A two-dimensional exciton moving across a magnetic field

An electron and a hole with mass ratio m_h/m_e = 4 have pseudomomentum K = 4 across a field B = 4, which puts their guiding centres K/B = 1 apart. In units with reduced mass and Coulomb coupling 1, their relative motion has H = ½(p + A)² + 1.28(x − 1)² + 1.28y² − 1/r, with A = (−1.2y, 1.2x). Enclose E, the lowest level, in the 2D continuum.

Bounds, including intermediate ones, are rounded outwards (lower ones down, upper ones up). Gaps and percentages come from the printed numbers.

Expanded, H = H₀ − 1/r with H₀ = ½p² + 2r² − 2.56x + 1.2L_z + 1.28. Its normal modes have Ω⁴ − 10.88Ω² + 6.5536 = 0, or Ω = 0.8 and 3.2. So its spectrum starts at E₀ = 2.

By the diamagnetic inequality, 0.44(p + A)² − 1/r ≥ −2/0.88. The rest of H is at least 0.572, so E ≥ −1.701. Giving 0.225p² to the attraction puts its level n = 1/2 at −2/0.45. Then H₀ − 0.225p² has Ω⁴ − 7.28Ω² + 0.5776 = 0, or Ω = 0.28324 and 2.6832; and a classical minimum of −1.0914, so it's at least 0.391. Together, E ≥ −4.054. From above, the trial function e^(−λr) with n, m = 1/2, 0 has ⟨H⟩ = 0.5λ² − 2λ + 1.28 + 3/λ², and λ = 2.4 gives E ≤ −0.119.

To prove E ≥ ε, show that H − ε has no negative eigenvalue. For a share t of the kinetic energy, write H − ε = [t(p² + λ²)/2 − 1/r] + W. The bracket is diagonal in the Sturmians, which are Coulomb functions with the common exponent λ and ⟨1/r⟩ = 1. Its entries are tλn − 1, with n = radial nodes + |m| + ½, so only the first few are negative. If W ≥ 0, then W ≥ WP(PWP)⁻¹PW for any projector P (Aronszajn), and with P on a few Sturmians that leaves a finite matrix. For one function φ, with w = ⟨s, Wφ⟩ on each Sturmian s, the determinant changes sign, so that one negative eigenvalue is lifted, if ⟨φ, Wφ⟩ + Σw²/(tλn − 1) < 0. Sturmians left out of a table have w = 0.

Take t = 0.37, λ = 3 and ε = −0.74. Then H₀ − 0.185p² has Ω⁴ − 7.92Ω² + 1.1664 = 0, or Ω = 0.387451 and 2.78745; and a classical minimum of −1184/1875, so it's at least 0.95598. That is at least ε + tλ²/2 = 0.925, so W ≥ 0. For the single Sturmian φ with n, m = 1/2, 0, which L_z annihilates,
  Wφ = [0.945/r − 2.48 + 2r² − 2.56x]φ.
The table has each operator's element between s and φ at λ = 1. By scaling, w is their sum with the weights −2.48/3 ≈ −0.82667, 2/3³ ≈ 0.074074 and −2.56/3² ≈ −0.28444, plus 0.945 for s = φ.
s (n, m) | overlap | r² | x | w | tλn − 1 | w²/(tλn − 1)
1/2, 0 | 1/2 | 3/4 | 0 | 0.58722 | −0.445 | −0.77489
3/2, 0 | −1/2 | −9/4 | 0 | 0.24667 | 0.665 | 0.091498
3/2, 1 | 0 | 0 | 3√2/8 | −0.15085 | 0.665 | 0.034219
3/2, −1 | 0 | 0 | 3√2/8 | −0.15085 | 0.665 | 0.034219
5/2, 0 | 0 | 9/4 | 0 | 0.16667 | 1.775 | 0.015650
5/2, 1 | 0 | 0 | −√6/8 | 0.087092 | 1.775 | 0.00427
5/2, −1 | 0 | 0 | −√6/8 | 0.087092 | 1.775 | 0.00427
7/2, 0 | 0 | −3/4 | 0 | −0.055556 | 2.885 | 0.00107
The last column and ⟨φ, Wφ⟩ = 0.58722 add up to −0.0025 < 0. That lifts the bracket's only negative entry, so E ≥ −0.74.

A mixture φ = Σ c·s does better, at t = 0.4, λ = 2.5 and ε = −0.54. Then H₀ − 0.2p² has Ω⁴ − 7.68Ω² + 0.9216 = 0, or Ω = 0.34919 and 2.7492; and a classical minimum of −0.768, so it's at least 0.78119. That covers ε + tλ²/2 = 0.71. With ⟨X⟩ for ⟨s, Xφ⟩ at λ = 2.5,
  w = ⟨s, Wφ⟩ = 1.5·n·c − 1.305⟨1⟩ + 2⟨r²⟩ − 2.56⟨x⟩ + 1.2⟨L_z⟩.
s (n, m) | c | ⟨1⟩ | ⟨r²⟩ | ⟨x⟩ | ⟨L_z⟩ | w | tλn − 1 | w²/(tλn − 1)
1/2, 0 | 20 | 4.0000 | 0.96000 | 0.25456 | 0 | 11.048 | −0.5 | −244.12
3/2, 0 | 0 | −4.0000 | −2.8800 | −0.76368 | 0 | 1.4150 | 0.5 | 4.0045
3/2, 1 | 1 | 0.600000 | 0.480000 | 1.69706 | 0.600000 | −1.1975 | 0.5 | 2.8680
3/2, −1 | 2 | 1.20000 | 0.960000 | 1.69706 | −1.20000 | −0.93047 | 0.5 | 1.73
5/2, 0 | 0 | 0 | 2.8800 | 0.76368 | 0 | 3.8050 | 1.5 | 9.6520
5/2, 1 | 0 | −0.346410 | −0.831384 | −0.979796 | −0.346410 | 0.88188 | 1.5 | 0.518
5/2, −1 | 0 | −0.692820 | −1.66277 | −0.979796 | 0.692820 | 0.91825 | 1.5 | 0.562
5/2, 2 | 0 | 0 | 0 | 0.34641 | 0 | −0.88681 | 1.5 | 0.524
5/2, −2 | 0 | 0 | 0 | 0.69282 | 0 | −1.7736 | 1.5 | 2.10
7/2, 0 | 0 | 0 | −0.96000 | −0.25456 | 0 | −1.2683 | 2.5 | 0.643
7/2, 1 | 0 | 0 | 0.58788 | 0 | 0 | 1.1758 | 2.5 | 0.553
7/2, −1 | 0 | 0 | 1.1758 | 0 | 0 | 2.3516 | 2.5 | 2.2120
7/2, 2 | 0 | 0 | 0 | −0.15492 | 0 | 0.39660 | 2.5 | 0.0629
7/2, −2 | 0 | 0 | 0 | −0.30984 | 0 | 0.79319 | 2.5 | 0.252
9/2, 1 | 0 | 0 | −0.15179 | 0 | 0 | −0.30358 | 3.5 | 0.0263
9/2, −1 | 0 | 0 | −0.30358 | 0 | 0 | −0.60716 | 3.5 | 0.105
Here Σ cw = 217.9 and the last column sums to −218.3. Their total is negative, so E ≥ −0.54.

Now P takes all Sturmians with n ≤ N. The upper bound is Rayleigh–Ritz's in the same shells, with its own λ, and both are checked in interval arithmetic.
N | functions | λ | t | lower | upper | gap/binding | seconds, given λ
1/2 | 1 | 2.9 | 0.38 | −0.72 | −0.11 | 0.26 | 0.02
3/2 | 4 | 3.5 | 0.29 | −0.484 | −0.324 | 0.067 | 0.02
5/2 | 9 | 3.5 | 0.28 | −0.407 | −0.373 | 0.014 | 0.02
9/2 | 25 | 3.5 | 0.28 | −0.3879 | −0.38574 | 9.1e-4 | 0.02
13/2 | 49 | 5 | 0.164 | −0.38661 | −0.386443 | 7.0e-5 | 0.04
19/2 | 100 | 5 | 0.1644 | −0.3864952 | −0.3864929 | 9.6e-7 | 0.1
The binding energy obeys 2.3864929 ≤ E₀ − E ≤ 2.3864952, and relative gaps use its lower end. The earlier lower bounds fall short of the best upper one by 55% (diamagnetic inequality), 154% (shared kinetic energy), 15% (one-function projection) and 6.4% (mixture).

Perturbation theory from −2 adds 2.03 at first order, and −159/256 (|m| = 0) and −0.5376 (|m| = 1) at second order. Its total, −1.129, is below the best lower bound by 31% of the binding energy.

Keeping only the lowest angular momenta, at N = 13/2 and the same λ, with t searched afresh:
max abs(m) | its weight in ψ at N = 19/2 (uncertified) | lower | upper
0 | 0.9306 | −0.60 | −0.17
1 | 0.0637 | −0.3963 | −0.369
2 | 0.0051 | −0.38712 | −0.3843
3 | 5.3e-4 | −0.38663 | −0.38618
4 | 5.6e-5 | −0.38662 | −0.386415

The best Ritz function's moments (uncertified), with the first trial's in brackets, are ⟨1/r⟩ ≈ 4.23 (4.80), ⟨x²⟩ ≈ 0.183 (0.130), ⟨y²⟩ ≈ 0.120 (0.130), ⟨x⟩ ≈ 0.184 (0) and ⟨L_z⟩ ≈ −0.0480 (0).

Varying K/B, which leaves E₀ the same:
K/B | binding at least | at most
0.1 | 3.4485 | 3.4488
0.6 | 3.0676 | 3.0677
1 | 2.3864 | 2.3865
1.3 | 1.6886 | 1.6887

The lowest level of H + gx is concave in g, and its slope is the mean ⟨x⟩. So the chords between lower bounds at ±g and E ≤ −0.3864929 enclose that mean.
g | lower at g | lower at −g | mean ≥ | ≤
0.8 | −0.2711384 | −0.5821553 | 0.14 | 0.25
0.08 | −0.3721330 | −0.4016100 | 0.1794 | 0.1890
0.008 | −0.3850259 | −0.3879729 | 0.1833 | 0.1850
The exciton's velocity is dE/dK = 0.64·(1 − ⟨x⟩), so 0.5216 ≤ dE/dK ≤ 0.5227, against 0.64 without the field.